Diffusion coefficient of an exclusion process with neighbour-dependent hopping

Each site of an infinite chain is empty (0) or holds a particle (1). Strings of adjacent sites change at these rates:
0100 ⇌ 0010: 2 both ways
1100 ⇌ 1010: 2 both ways
1101 ⇌ 1011: 1 both ways
In equilibrium the sites are independent, and 0, 1 have probabilities 2/3, 1/3. Particles are conserved, so there is no gap: if nothing else is conserved, hydrodynamics predicts that a wave of small wave number k relaxes at the rate Dk². Bound the Green–Kubo coefficient D.

Bounds are rounded outwards (lower ones down, upper ones up). Percentages come from the printed bounds, and the one after “at least” is rounded down.

The density is 1/3, and the particle number's variance per site is χ = 2/9. By the Varadhan–Spohn formula, Dχ is the infimum of ΣPc(d + δG)². The sum is over the forward moves, of probability P, rate c and particle displacement d, and δG is the change in any weighted count G of local patterns. G = 0 gives Dχ ≤ (8/81)(2) + (4/81)(2) + (2/81) = 26/81, so D ≤ 13/9.

Upper bounds. Let N count a pattern, with * for any site. Scaling one count optimally removes b²/A, where b = ΣPc·d·δG and A = ΣPc·δG². For G = N(11), the flux Pc splits by (d, δG) as (1, −1): 8/81, (1, 0): 2/9. The best distinct gains from a pattern of up to 4 sites that contains no 0, alone or less its mirror image:
G | b | A | D ≤
N(11) | −8/81 | 8/81 | 1.000
N(1*1) | 8/81 | 176/729 | 1.263
N(111) | −8/243 | 32/729 | 1.334
N(11*1) | −8/729 | 128/2187 | 1.436
N(1111) | −8/729 | 104/6561 | 1.411
N(1*11) − N(11*1) | 16/729 | 880/6561 | 1.429
Together, N(11) and N(1*11) − N(11*1) have A = [[648,288], [288,880]]/6561 and b = (−8/81, 16/729). The weights −A⁻¹b = (59/47, −27/47) remove b·A⁻¹b, and give D ≤ 0.8298.

Lower bounds. Take other reversible rates a, of either sign, on the same moves, such that forward minus backward rates in a window equal h(window less its last site) − h(window less its first). Then ΣPa·δG = 0 for every G, and Cauchy–Schwarz gives Dχ ≥ (ΣPad)²/Σ(Pa²/c).
With each rule padded to 4 sites, take a = 1 for 0100→0010, −1 for 1101→1011, and otherwise 0. Then h = [*1*] − [*11] + [1*1] − [11*], where brackets test a pattern. So Dχ ≥ (2/27)²/(2/27), and D ≥ 1/3.

Optimizing over all patterns, or all such rates, within a window:
sites | independent choices of a | D ≥ | D ≤ | seconds
2 | – | – | 1.000 | <0.01
3 | – | – | 1.000 | <0.01
4 | 1 | 0.3333 | 0.8038 | <0.01
5 | – | – | 0.7613 | 0.01
6 | 1 | 0.3333 | 0.7007 | 0.03
7 | – | – | 0.6765 | 0.2
8 | 3 | 0.3919 | 0.6501 | 0.6
10 | 11 | 0.4135 | – | 1

So 0.4135 ≤ D ≤ 0.6501, a width of 36% of the upper bound. The uncorrelated estimate G = 0 is too high by at least 122%. With the same rates at other densities (a on 8 sites, G on 7):
density | bound from G = 0 | D ≥ | D ≤
1/19 | 1.898 | 1.782 | 1.785
1/7 | 1.735 | 1.365 | 1.404
3/5 | 1.160 | 0.1048 | 0.3288
9/11 | 1.034 | 0.6092 | 0.6308